A lower bound from overlapping impurity models for a C₁₂H₁₂ hydrocarbon with one heptagon in the Hubbard model

The molecule is C₁₂H₁₂, with the SMILES C=CC=C1C=CC=C(C=C)C=C1. Its 12 carbons, numbered in that order, have one π orbital each, and the 12 bonds are 1–2–…–10, 11–12, 4–12 and 8–11. The Hamiltonian is H = −t Σ hᵢⱼ + U Σ nᵢ↑nᵢ↓, where hᵢⱼ = Σσ (c†ᵢσ cⱼσ + h.c.) hops along a bond. Here t = 1 and U = 4, so energies are in units of t.

We bound E₀, the lowest energy of this finite lattice model with 12 π electrons, by writing H as small impurity models plus free electrons.

Bounds are rounded outwards (lower ones down, upper ones up). Gaps and their percentages come from the printed numbers.

The Hückel levels are −2.201, −1.804, −1.345, −1.202, −0.829, −0.138, 0.366, 0.589, 1.096, 1.383, 2.010 and 2.076, so 12 free electrons close a shell below a gap of 0.504. The best determinant found, which breaks spin symmetry with |n↑ − n↓| up to 0.88, gives −5.246 and a Lanczos vector of spin 0 over 853,776 determinants gives E₀ ≤ −6.781. The difference, 1.535, serves as the correlation energy.

Let P be the spin-summed density matrix of free electrons at a temperature τ. For τ = 1, the best of seven tried for single atoms, the chemical potential is 0.0005 and the occupations, each rounded from its full value, are 1.80, 1.72, 1.59, 1.54, 1.39, 1.07, 0.82, 0.71, 0.50, 0.40, 0.24 and 0.22. In P, atom i is tied to just one other orbital, its bath fᵢ ∝ Σ Pᵢⱼcⱼ over j ≠ i. Since 4n↑n↓ = 2(n − 1)² + 2(n − 1), we take from H, for each atom, the two-orbital piece 2(nᵢ − 1)² − vΣσ(c†ᵢσfᵢσ + h.c.) + a(nᵢ − 1) + b(Σσ f†ᵢσfᵢσ − 1), with fᵢ normalized. What remains has no interaction, and the lowest energies of all the parts add up to a lower bound, although the fᵢ overlap. A piece's lowest energy is taken over all electron numbers. Below, fᵢ is row i of 100P, rounded and without its smallest entries; v, a and b are tuned; and the slack is the piece's mean in the trial state less its bound.

atom | fᵢ ∝ | v | a | b | energy ≥ | slack
1 | 43c₂ − 3c₄ | 0.44 | −0.03 | −0.01 | −0.3321 | 0.050
2 | 43c₁ + 41c₃ − 3c₅ − 3c₁₂ | 0.69 | −0.01 | −0.01 | −0.7043 | 0.104
3 | 41c₂ + 38c₄ − 3c₆ − 3c₁₁ | 0.56 | −0.01 | −0.02 | −0.5015 | 0.145
4 | 38c₃ + 38c₅ + 38c₁₂ − 3c₁ − 3c₇ − 2c₈ | 0.71 | −0.03 | −0.07 | −0.7370 | 0.184
5 | 41c₆ + 38c₄ − 3c₂ − 3c₈ − 3c₁₁ | 0.57 | −0.03 | −0.05 | −0.5165 | 0.131
6 | 41c₅ + 41c₇ − 3c₃ − 3c₉ − 3c₁₁ − 3c₁₂ | 0.64 | −0.03 | −0.06 | −0.6244 | 0.133
7 | 41c₆ + 38c₈ − 3c₄ − 3c₁₀ − 3c₁₂ | 0.56 | −0.03 | −0.03 | −0.5015 | 0.146
8 | 38c₇ + 38c₉ + 38c₁₁ − 3c₅ − 2c₄ | 0.71 | −0.04 | −0.01 | −0.7369 | 0.185
9 | 44c₁₀ + 38c₈ − 3c₆ − 3c₁₂ | 0.64 | 0.01 | 0.02 | −0.6244 | 0.095
10 | 44c₉ − 3c₇ − 3c₁₁ | 0.44 | −0.03 | −0.01 | −0.3321 | 0.044
11 | 41c₁₂ + 38c₈ − 3c₃ − 3c₅ − 3c₆ − 3c₁₀ | 0.59 | −0.04 | −0.01 | −0.5469 | 0.128
12 | 41c₁₁ + 38c₄ − 3c₂ − 3c₆ − 3c₇ − 3c₉ | 0.61 | −0.03 | −0.04 | −0.5775 | 0.129

The 12 pieces add up to at least −6.7351. H's one-body matrix less theirs has eigenvalues e = −0.458, −0.222, −0.023, 0.022, 0.023, 0.024, 0.026, 0.029, 0.052, 0.123, 0.471 and 0.533, and the remainder is Σ e(n − 1) over those orbitals. With 12 electrons Σ e(n − 1) is at least −1.869, so E₀ ≥ −1.869 − 6.7351 = −8.6041. The 12 pieces' slacks add up to 1.474, which is 81% of the 1.8231 between this and the upper bound. The pieces take so much hopping that the gap at the Fermi level shrinks from 0.504 to almost nothing in the remainder.

With P unrounded, τ sets how far the baths reach. A piece can also be a bond with its baths (orthogonalized to it and each other), any one-body terms and tuned shares of U. Each bound is found and verified in about 0.2 s for atoms and 1.0 s for bonds, and gaps are shares of the correlation energy.

τ | neighbours' share of Σ Pᵢⱼ², i ≠ j | E₀ ≥ from 12 atoms | gap | E₀ ≥ from 12 bonds | gap
0.1 | 86% | −9.882 | 202% | −8.219 | 94%
0.2 | 91% | −9.419 | 172% | −8.060 | 83%
0.3 | 94% | −9.127 | 153% | −7.939 | 75%
0.5 | 97% | −8.798 | 131% | −7.685 | 59%
0.7 | 99% | −8.656 | 122% | −7.507 | 47%
1 | 99% | −8.601 | 119% | −7.389 | 40%
2 | >99.9% | −8.634 | 121% | −7.517 | 48%

At τ = 1, the 14 connected triples with their baths (up to six orbitals, 37 s) give E₀ ≥ −7.120, a gap of 22%. Without baths, the bounds and gaps are −14.926 (531%) for atoms, −11.763 (325%) for bonds, −8.806 (132%) for triples and −7.713 (61%) for connected sets of four. At best, −7.120 ≤ E₀ ≤ −6.781. At other U, the best of those temperatures give:

U | best determinant | E₀ ≤ | τ | E₀ ≥ from atoms | gap | τ | E₀ ≥ from bonds | gap
0.5 | −13.525 | −13.583 | 0.1 | −13.709 | 217% | 0.1 | −13.629 | 79%
1 | −12.016 | −12.249 | 0.2 | −12.705 | 196% | 0.1 | −12.401 | 65%
2 | −9.053 | −9.953 | 0.3 | −11.097 | 127% | 0.7 | −10.410 | 51%
8 | −2.718 | −3.870 | 2 | −5.471 | 139% | 2 | −4.334 | 40%